Two electrons in a lattice of four wells, in one dimension

Two electrons (ħ = m = 1) move in the continuum between hard walls at x = ±4, in the potential v(x) = 2 cos(πx). They have the softened Coulomb repulsion w(r) = 1/√(r² + 1). E is the lowest singlet, and E′ the lowest triplet.

Bounds, including those on w, one-electron levels and Onsager's cost, are rounded outwards (lower ones down, upper ones up). Gaps come from the printed numbers.

The lowest one-electron levels are:
orbital | free wavenumber | energy to first order in v | certified at least
1 | (1/8)π | 0.077 + 0 | −0.324
2 | (1/4)π | 0.308 + 0 | −0.167
3 | (3/8)π | 0.694 + 0 | 0.035
4 | (1/2)π | 1.234 − 1.000 | 0.142
Dropping w gives E ≥ −2 × 0.324 = −0.648, and w ≥ w(8) ≥ 0.124 raises that to −0.524.

Onsager: w is positive definite, so the two electrons with countercharges 0.7 and 0.7 at −1.5 and 1.5 have energy ≥ 0, self-terms included. In place of their repulsion, v gains 0.7w(|x + 1.5|) + 0.7w(|x − 1.5|), at a cost of ½(2 + 0.7² + 0.7²)w(0) + 0.49w(3) ≤ 1.645. The new levels give E ≥ 2 × 0.448 − 1.645 = −0.749, worse than dropping w.

A preliminary trial state gives E ≤ −0.2. Bazley's inequality w ≥ P[P(w + c)⁻¹P]⁻¹P − c holds for any projection P and shift c > 0. If P keeps the orbital products with energy under the cutoff −0.2 + c, all others stay at or above −0.2, and a finite matrix gives the bound. For the orbitals (1,1) alone, ⟨w⟩ ≈ 0.603 would become 1/1.508 − 0.15 ≈ 0.513 at c = 0.15. The cutoff −0.05 keeps six singlets and gives −0.203. The final trial state's main configurations in the first eight orbitals have these uncertified weights.
orbitals | energy | in that matrix's lowest state | in the final trial state
(1,1) | −2 × 0.324 = −0.648 | 0.6317 | 0.6257
(2,2) | −2 × 0.167 = −0.334 | 0.2257 | 0.2269
(1,3) | −0.324 + 0.035 = −0.289 | 0.1425 | 0.1461
(2,4) | −0.167 + 0.142 = −0.025 | left out | 0.0012
all others | – | 0.0001 | 0.0001

Rayleigh–Ritz gives upper bounds, and gaps are relative to w's effect, 0.448.
c | cutoff | states | lower | upper | gap | time
0.15 | −0.05 | 6 | −0.2024 | −0.1991 | 0.74% | 40 ms
3 | 2.8 | 15 | −0.20054 | −0.20024 | 0.067% | 50 ms
10 | 9.8 | 50 | −0.2004632 | −0.2004610 | 0.00049% | 60 ms
At the fixed cutoff 2.8, c = 0.15 gives −0.201873, c = 1.5 gives −0.200753, c = 3 gives −0.200536 and c = 3.3 gives only the omitted states' 2.8 − 3.3 = −0.5. Altogether −0.2004632 ≤ E ≤ −0.2004610.

The same method encloses the other state.
state | bound without w | main orbitals and weight | lower | upper | minus E
lowest triplet | −0.491 | (1,2), 90% | −0.1794132 | −0.1794125 | [0.0210478, 0.0210507]

Other repulsions give:
w | E | E′ − E
0.1/√(r² + 1) | [−0.58809, −0.58808] | [0.13241, 0.13243]
0.25/√(r² + 1) | [−0.50631, −0.50630] | [0.10082, 0.10084]
0.5/√(r² + 1) | [−0.38691, −0.38690] | [0.06118, 0.06120]
1.5/√(r² + 1) | [−0.05486, −0.05485] | [0.00753, 0.00755]